Ground-state phase diagram of the Ising model on the honeycomb lattice

The infinite honeycomb lattice consists of the integer points (x, y) with x − y not divisible by 3, with metric R² = x² + xy + y². Each site has a spin σ = ±1, and H = Σ J σᵢσⱼ, counting each pair once, with couplings labelled by symmetry class.

class | R² | example | pairs per site
1 | 1 | (1,0) to (0,1) | 3/2
4 | 7 | (−2,0) to (0,1) | 3
5 | 9 | (−2,0) to (1,0) | 3

Bound the ground-state energy per site, E₀, for all real J₁, J₄ and J₅.

With spatial averages C = ⟨σᵢσⱼ⟩, the energy per site is E = (3/2)J₁C₁ + 3J₄C₄ + 3J₅C₅. An inequality that holds in every state of a small cluster can be averaged over all the cluster's symmetry images. That makes it a linear constraint on these moments in any configuration, periodic or not. Below, a, b, c, … are the values on a cluster's sites, in order, and brackets give the classes of their pairs.

On the triangle a (−2,0), b (1,0), c (0,1) [bc in class 1; ac in 4; ab in 5], ⟨(a+b−c)²⟩ = 3 − 2C₁ − 2C₄ + 2C₅ ≥ 1, as the sum is odd, so L₁ = 1 − C₁ − C₄ + C₅ ≥ 0.
On the sites of L₁, (a−b+c)² ≥ 1 gives L₂ = 1 − C₁ + C₄ − C₅ ≥ 0.
On the equilateral triangle a (0,1), b (3,1), c (0,4) [all pairs in class 5], (a+b+c)² ≥ 1 gives L₃ = 1 + 3C₅ ≥ 0.
On the sites of L₁, (b+c−a)² ≥ 1 gives L₄ = 1 + C₁ − C₄ − C₅ ≥ 0.
On the sites of L₁, (a+b+c)² ≥ 1 gives L₅ = 1 + C₁ + C₄ + C₅ ≥ 0.
On the parallelogram a (2,0), b (1,0), c (0,1), d (−1,1) [ab, bc, cd in 1; da in 4], one of a = b, b = c, c = d, d ≠ a must fail. Their failure rates obey 3(1 − C₁)/2 + (1 + C₄)/2 ≥ 1, or L₆ = 2 − 3C₁ + C₄ ≥ 0.
On the parallelogram a (2,0), b (−1,1), c (0,1), d (1,0) [bc, cd, da in 1; ab in 4], one of a = b, b ≠ c, c ≠ d, d ≠ a must fail. Their failure rates obey (1 − C₄)/2 + 3(1 + C₁)/2 ≥ 1, or L₇ = 2 + 3C₁ − C₄ ≥ 0.
On a (0,−1), b (−1,0), c (1,0), d (2,0), e (0,2), f (−2,3), add these lines, whose means follow the arrows:
  cd − ab → 0, in class 1
  −ad − 2bf − 3be → −6C₄
  ae + bd → 2C₅
  2ef − (ac + ce) → 0, in a further class 2, with R² = 3
  bc − de → 0, in a further class 3, with R² = 4
Over 2⁶ states the least sum is −4, so L₈ = 2 − 3C₄ + C₅ ≥ 0.
On the sites of L₈, add:
  ab − cd → 0, in class 1
  3be + 2bf + ad → 6C₄
  ae + bd → 2C₅
  2ef − (ac + ce) → 0, in class 2
  de − bc → 0, in class 3
Over 2⁶ states the least sum is −4, so L₉ = 2 + 3C₄ + C₅ ≥ 0.
On a (0,−1), b (1,−1), c (−2,0), d (−1,0), e (1,0), f (0,1), g (0,2), add:
  −(ab + ad + be + cd + ef + fg) → −6C₁
  bc + bg + cf + dg → 4C₄
  −(ag + ce) → −2C₅
  ae − df → 0, in class 2
Over 2⁷ states the least sum is −4, so L₁₀ = 2 − 3C₁ + 2C₄ − C₅ ≥ 0.
On the sites of L₁₀, add:
  ab + ad + be + cd + ef + fg → 6C₁
  −(bc + bg + cf + dg) → −4C₄
  −(ag + ce) → −2C₅
  ae − df → 0, in class 2
Over 2⁷ states the least sum is −4, so L₁₁ = 2 + 3C₁ − 2C₄ − C₅ ≥ 0.
On a (1,0), b (2,0), c (0,1), d (3,1), e (0,2), f (3,2), g (1,3), k (2,3), l (0,4), add:
  −(ac + df) − 2(ab + gl) − 3(ce + gk) → −12C₁
  4(bf + fl) + 3(cg + ek) + 2ad + bg + de → 18C₄
  −(ag + bk + cd + dl) − 2cl → −6C₅
  2kl + ae + bc + dk − 2bd − 3eg → 0, in class 2
  2el − (be + dg) → 0, in class 3
  4bl − af − 3ck → 0, in a further class 6, with R² = 12
  ak − al → 0, in a further class 7, with R² = 13
Over 2⁹ states the least sum is −12, so L₁₂ = 2 − 2C₁ + 3C₄ − C₅ ≥ 0.
On the sites of L₁₂, add:
  3(ce + gk) + 2(ab + gl) + ac + df → 12C₁
  −(bg + de) − 2ad − 3(cg + ek) − 4(bf + fl) → −18C₄
  −(ag + bk + cd + dl) − 2cl → −6C₅
  2kl + ae + bc + dk − 2bd − 3eg → 0, in class 2
  be + dg − 2el → 0, in class 3
  4bl − af − 3ck → 0, in class 6
  al − ak → 0, in class 7
Over 2⁹ states the least sum is −12, so L₁₃ = 2 + 2C₁ − 3C₄ − C₅ ≥ 0.
On a (1,0), b (2,0), c (0,1), d (3,1), e (3,2), f (−1,3), g (2,3), k (−1,4), l (0,4), add:
  −6(ab + ac + de + eg + fk + kl) → −36C₁
  6(ad + af + be + ck + el + gk) → 36C₄
  −(bf + bg + cd + cl + dl + fg) → −6C₅
  4(bc + dg + fl) − 4(bd + cf + gl) → 0, in class 2
  4(bl + cg + df) − 4(ae + ak + ek) → 0, in class 6
Over 2⁹ states the least sum is −30, so L₁₄ = 5 − 6C₁ + 6C₄ − C₅ ≥ 0.
On the sites of L₁₄, add:
  6(ab + ac + de + eg + fk + kl) → 36C₁
  −6(ad + af + be + ck + el + gk) → −36C₄
  −(bf + bg + cd + cl + dl + fg) → −6C₅
  4(bc + dg + fl) − 4(bd + cf + gl) → 0, in class 2
  4(bl + cg + df) − 4(ae + ak + ek) → 0, in class 6
Over 2⁹ states the least sum is −30, so L₁₅ = 5 + 6C₁ − 6C₄ − C₅ ≥ 0.

These enclose a polytope with 14 vertices. As E is linear, its least value at a vertex bounds E₀ from below.

vertex | k with Lₖ = 0 | C₁ | C₄ | C₅ | E
I | 1, 2, 4, 6, 8, 10, 13 | 1 | 1 | 1 | (3J₁ + 6J₄ + 6J₅)/2
II | 2, 4, 5, 7, 9, 11, 12 | −1 | −1 | 1 | (6J₅ − 3J₁ − 6J₄)/2
III | 3, 9, 12, 14 | 1/3 | −5/9 | −1/3 | (3J₁ − 10J₄ − 6J₅)/6
IV | 3, 8, 13, 15 | −1/3 | 5/9 | −1/3 | (10J₄ − 3J₁ − 6J₅)/6
V | 1, 3, 6 | 2/3 | 0 | −1/3 | J₁ − J₅
VI | 2, 10, 12 | 1/3 | −1/3 | 1/3 | (J₁ − 2J₄ + 2J₅)/2
VII | 4, 11, 13 | −1/3 | 1/3 | 1/3 | (2J₄ + 2J₅ − J₁)/2
VIII | 3, 5, 7 | −2/3 | 0 | −1/3 | −J₁ − J₅
IX | 3, 6, 10, 14 | 5/9 | −1/3 | −1/3 | (5J₁ − 6J₄ − 6J₅)/6
X | 3, 7, 11, 15 | −5/9 | 1/3 | −1/3 | (6J₄ − 5J₁ − 6J₅)/6
XI | 10, 12, 14 | 3/7 | −3/7 | −1/7 | (9J₁ − 18J₄ − 6J₅)/14
XII | 11, 13, 15 | −3/7 | 3/7 | −1/7 | (18J₄ − 9J₁ − 6J₅)/14
XIII | 1, 3, 8 | 1/9 | 5/9 | −1/3 | (J₁ + 10J₄ − 6J₅)/6
XIV | 3, 5, 9 | −1/9 | −5/9 | −1/3 | (−J₁ − 10J₄ − 6J₅)/6

Periodic structures realize these:
I: σ = +1 everywhere.
II: σ = −1 only where x − y ≡ 2 mod 3 (2-site cell).
III: σ = −1 only where x − y ≡ 1, 2, 8 mod 9 (6-site cell).
IV: σ = −1 only where x − y ≡ 1, 5 mod 9 (6-site cell).
V: σ = −1 only where x − y ≡ 1, 2, 4, 5 mod 12 (8-site cell).
VI: σ = −1 only where y ≡ 0, 1 mod 4 (8-site cell).
VII: σ = −1 only where 4x − y ≡ 1, 2, 4, 11 mod 12 (8-site cell).
VIII: σ = −1 only where x − y ≡ 1, 4, 8, 11 mod 12 (8-site cell).
IX: σ = −1 only where x + y ≡ 0, 1, 2 mod 6 (12-site cell).
X: σ = −1 only at (0,−1), (2,0), (−1,1), (0,1), (1,2), (1,3), with periods (3,−3), (3,3) (12-site cell).
XI: σ = −1 only where 4x − y ≡ 1, 2, 5, 7, 10, 11 mod 21 (14-site √7×√7 cell).
XII: σ = −1 only where 4x − y ≡ 1, 2, 8, 10, 13, 16, 20 mod 21 (14-site √7×√7 cell).
XIII: σ = −1 only at (1,0), (5,0), (0,1), (5,1), (0,5), (1,5), with periods (3,3), (−3,6) (18-site 3×3 cell).
XIV: σ = −1 only at (0,−1), (1,−1), (−1,0), (1,0), (4,0), (−1,1), (0,1), (2,1), (0,5), with periods (3,3), (−3,6) (18-site 3×3 cell).

As all 14 are realized, the bound is always exact. A realized vertex is a ground state wherever no adjacent vertex (in brackets) is lower, for example:
VIII: 8J₅ ≥ J₁ + 6J₄ (II), J₁ + 6J₄ ≥ 0 (X), J₁ ≥ 2J₄ (XIV).
IX: J₁ + 6J₄ + 6J₅ ≥ 0 (I), J₁ + 2J₄ ≤ 0 (III), J₁ + 6J₄ ≥ 0 (V), 6J₅ ≥ 2J₁ + 3J₄ (XI).
X: 6J₅ ≥ J₁ + 6J₄ (II), J₁ + 2J₄ ≥ 0 (IV), J₁ + 6J₄ ≤ 0 (VIII), 2J₁ + 3J₄ + 6J₅ ≥ 0 (XII).
XI: 3J₁ + 8J₄ + 12J₅ ≤ 0 (III), 2J₄ + 10J₅ ≥ J₁ (VI), 2J₁ + 3J₄ ≥ 6J₅ (IX).
XII: 3J₁ + 8J₄ ≥ 12J₅ (IV), J₁ + 10J₅ ≥ 2J₄ (VII), 2J₁ + 3J₄ + 6J₅ ≤ 0 (X).
XIII: J₁ + J₄ + 3J₅ ≥ 0 (I), J₁ ≤ 0 (IV), J₁ ≥ 2J₄ (V).
XIV: 3J₅ ≥ J₁ + J₄ (II), J₁ ≥ 0 (III), 2J₄ ≥ J₁ (VIII).

The last table starts from the box in which each moment has its own range, and admits the Lₖ by cluster size. It counts the region's vertices and those that a structure realizes. The searches whose results were kept took 1 s.

inequalities | vertices | realized | relative volume
none | 8 | 2 | 5.43
up to 3 sites | 6 | 2 | 1.34
up to 4 sites | 6 | 4 | 1.21
up to 6 sites | 10 | 6 | 1.10
up to 7 sites | 12 | 8 | 1.04
up to 9 sites | 14 | 14 | 1.00